Casimir bounds for a Heisenberg magnet on a graph of eleven sites and 14 bonds

Site i has spin sᵢ and spin vector Sᵢ (ħ = 1). Enclose the lowest eigenvalue E₀ of
  (a) H = S₁·S₂ + S₁·S₃ + S₂·S₄ + S₂·S₅ + S₃·S₅ + S₃·S₆ + S₄·S₇ + S₅·S₇ + S₅·S₈ + S₆·S₈ + S₇·S₉ + S₈·S₉ + S₉·S₁₀ + S₁₀·S₁₁, with all spins 1/2
  (b) H = S₁·S₂ + S₁·S₃ + S₂·S₄ + S₂·S₅ + S₃·S₅ + S₃·S₆ + S₄·S₇ + S₅·S₇ + S₅·S₈ + S₆·S₈ + S₇·S₉ + S₈·S₉ + S₉·S₁₀ + S₁₀·S₁₁, with spin 5/2 on sites 1, 2, 3, 4, 5, 6, 7 and 8; 1/2 on sites 9, 10 and 11
  (c) H = 2S₁·S₂ + S₁·S₃ − S₂·S₄ − S₂·S₅ − S₃·S₅ − S₃·S₆ − S₄·S₇ + 2S₅·S₇ + 2S₅·S₈ + 2S₆·S₈ + S₇·S₉ + S₈·S₉ + S₉·S₁₀ + S₁₀·S₁₁, with all spins 1
  (d) H = 3S₁·S₂ + 3S₁·S₃ + 3S₂·S₄ + 3S₂·S₅ + 3S₃·S₅ + 3S₃·S₆ + 3S₄·S₇ + 2S₅·S₇ + 2S₅·S₈ + 3S₆·S₈ + 3S₇·S₉ + 3S₈·S₉ + 3S₉·S₁₀ + 2S₁₀·S₁₁, with all spins 1

Bounds are rounded outwards (lower ones down, upper ones up). Percentages come from the rounded numbers as printed.

(a) Giving each term its own lowest eigenvalue, E₀ ≥ −21/2. Larger blocks can do better, and the addition of angular momenta solves some of them.

If the spins of two groups of sites add up to p ≥ q, the scalar product of their spin vectors is at least −q(p + 1). Allowing stars (a site with some of its neighbours), write H as the sum of the left sides in
  S₂·(S₁ + S₄ + S₅) ≥ −(1/2)·(5/2) = −5/4
  S₃·(S₁ + S₅ + S₆) ≥ −5/4
  S₇·(S₄ + S₅ + S₉) ≥ −5/4
  S₈·(S₅ + S₆ + S₉) ≥ −5/4
  S₁₀·(S₉ + S₁₁) ≥ −(1/2)·2 = −1
So E₀ ≥ −6. Allowing bipartite blocks (two groups with every bond between them) gains nothing.

For an upper bound, take the state with
  S₁ + S₄ + S₅ (spin 3/2) and S₂ + S₃ + S₇ (spin 3/2) coupled to spin 0, with scalar product −15/4
  S₉ + S₁₁ (spin 1) and S₁₀ coupled to spin 1/2 down, with scalar product −1 and ⟨S₉ᶻ⟩ = ⟨S₁₁ᶻ⟩ = −1/3, ⟨S₁₀ᶻ⟩ = 1/6
  the singlet S₆·S₈ = −3/4
In a group of sites at its largest spin p, Sᵢ acts as sᵢ/p times the group's spin, and an inner bond gives sᵢsⱼ. The moments follow from a rule: if spins p and q are coupled to total spin S with Sᶻ = S, the first has the mean z component [S(S+1) + p(p+1) − q(q+1)]/(2S + 2). A bond between separate factors of the state gives ⟨Sᵢᶻ⟩⟨Sⱼᶻ⟩. This gives ⟨H⟩ = −5/12 − 5/12 − 5/12 − 5/12 − 5/12 − 5/12 − 5/12 − 3/4 − 1/2 − 1/2 = −14/3 ≤ −4.6666.

Hence −6 ≤ E₀ ≤ −4.6666, a gap of 29% of the trial energy's depth below the spectrum's mean (at 0). Numerically (uncertified) E₀ ≈ −5.6323, so the upper bound has 72% of the slack.

(b) Term by term, E₀ ≥ −185/2.

Allowing stars, write H as the sum of the left sides in
  S₂·(S₁ + S₄ + S₅) ≥ −(5/2)·(17/2) = −85/4
  S₃·(S₁ + S₅ + S₆) ≥ −85/4
  S₇·(S₄ + S₅ + S₉) ≥ −(5/2)·(13/2) = −65/4
  S₈·(S₅ + S₆ + S₉) ≥ −65/4
  S₁₀·(S₉ + S₁₁) ≥ −1
So E₀ ≥ −76. Allowing bipartite blocks gains nothing.

For an upper bound, take the state with
  S₁ + S₄ + S₅ (spin 15/2) and S₂ coupled to spin 5 up, with scalar product −85/4 and ⟨S₁ᶻ⟩ = ⟨S₄ᶻ⟩ = ⟨S₅ᶻ⟩ = 85/36, ⟨S₂ᶻ⟩ = −25/12
  the singlet S₁₀·S₁₁ = −3/4
  S₃ᶻ = S₇ᶻ = S₈ᶻ = −5/2, S₆ᶻ = 5/2, S₉ᶻ = 1/2
This gives ⟨H⟩ = −85/12 + (85/36)·(−5/2) − 85/12 − 85/12 + (−5/2)·(85/36) + (−5/2)·(5/2) + (85/36)·(−5/2) + (85/36)·(−5/2) + (85/36)·(−5/2) + (5/2)·(−5/2) + (−5/2)·(1/2) + (−5/2)·(1/2) − 3/4 = −4789/72 ≤ −66.5138.

Hence −76 ≤ E₀ ≤ −66.5138, a gap of 14% of the trial energy's depth below the spectrum's mean (at 0).

(c) Term by term, E₀ ≥ −31.

Allowing stars, write H as the sum of the left sides in
  −S₂·S₄ ≥ −1
  −S₂·S₅ ≥ −1
  −S₃·S₅ ≥ −1
  −S₃·S₆ ≥ −1
  −S₄·S₇ ≥ −1
  S₁·S₂ ≥ −1·2 = −2
  S₅·S₇ ≥ −2
  S₁·(S₂ + S₃) ≥ −1·3 = −3
  S₇·(S₅ + S₉) ≥ −3
  S₈·(S₅ + S₆) ≥ −3
  S₈·(S₅ + S₆ + S₉) ≥ −1·4 = −4
  S₁₀·(S₉ + S₁₁) ≥ −3
The shared terms add up: 1 + 1 = 2 for S₁·S₂, S₅·S₇, S₅·S₈, S₆·S₈. So E₀ ≥ −25. Allowing bipartite blocks gains nothing.

For an upper bound, take the state with
  S₁ and S₂ + S₃ + S₄ (spin 3) coupled to spin 2 up, with scalar product −4 and ⟨S₁ᶻ⟩ = −2/3, ⟨S₂ᶻ⟩ = ⟨S₃ᶻ⟩ = ⟨S₄ᶻ⟩ = 8/9
  S₅ + S₆ + S₉ (spin 3) and S₇ + S₈ (spin 2) coupled to spin 1 up, with scalar product −8 and ⟨S₅ᶻ⟩ = ⟨S₆ᶻ⟩ = ⟨S₉ᶻ⟩ = 2/3, ⟨S₇ᶻ⟩ = ⟨S₈ᶻ⟩ = −1/2
  the singlet S₁₀·S₁₁ = −2
This gives ⟨H⟩ = 2·(−4/3) − 4/3 − 1 − (8/9)·(2/3) − (8/9)·(2/3) − (8/9)·(2/3) − (8/9)·(−1/2) + 2·(−4/3) + 2·(−4/3) + 2·(−4/3) − 4/3 − 4/3 − 2 = −19.

Hence −25 ≤ E₀ ≤ −19, a gap of 32% of the trial energy's depth below the spectrum's mean (at 0).

(d) Term by term, E₀ ≥ −78.

Allowing stars, write H as the sum of the left sides in
  S₄·S₇ ≥ −2
  S₆·S₈ ≥ −2
  3S₂·(S₁ + S₄ + S₅) ≥ −3·1·4 = −12
  3S₃·(S₁ + S₅ + S₆) ≥ −12
  2S₇·(S₄ + S₅ + S₉) ≥ −2·1·4 = −8
  2S₈·(S₅ + S₆ + S₉) ≥ −8
  S₉·(S₇ + S₈ + S₁₀) ≥ −4
  2S₁₀·(S₉ + S₁₁) ≥ −2·1·3 = −6
Here 1 + 2 = 3 for S₄·S₇, S₆·S₈, S₉·S₁₀; 2 + 1 = 3 for S₇·S₉, S₈·S₉. So E₀ ≥ −54. Allowing bipartite blocks gains nothing.

For an upper bound, take the state with
  S₃ and S₁ + S₅ + S₆ (spin 3) coupled to spin 2 up, with scalar product −4 and ⟨S₁ᶻ⟩ = ⟨S₅ᶻ⟩ = ⟨S₆ᶻ⟩ = 8/9, ⟨S₃ᶻ⟩ = −2/3
  S₄ and S₂ + S₇ (spin 2) coupled to spin 1 down, with scalar product −3 and ⟨S₂ᶻ⟩ = ⟨S₇ᶻ⟩ = −3/4, ⟨S₄ᶻ⟩ = 1/2
  S₉ + S₁₁ (spin 2) and S₁₀ coupled to spin 1 up, with scalar product −3 and ⟨S₉ᶻ⟩ = ⟨S₁₁ᶻ⟩ = 3/4, ⟨S₁₀ᶻ⟩ = −1/2
  S₈ᶻ = −1
This gives ⟨H⟩ = 3·(8/9)·(−3/4) + 3·(−4/3) + 3·(−3/2) + 3·(−3/4)·(8/9) + 3·(−4/3) + 3·(−4/3) + 3·(−3/2) + 2·(8/9)·(−3/4) + 2·(8/9)·(−1) + 3·(8/9)·(−1) + 3·(−3/4)·(3/4) + 3·(−1)·(3/4) + 3·(−3/2) + 2·(−3/2) = −6079/144 ≤ −42.2152.

Hence −54 ≤ E₀ ≤ −42.2152, a gap of 28% of the trial energy's depth below the spectrum's mean (at 0).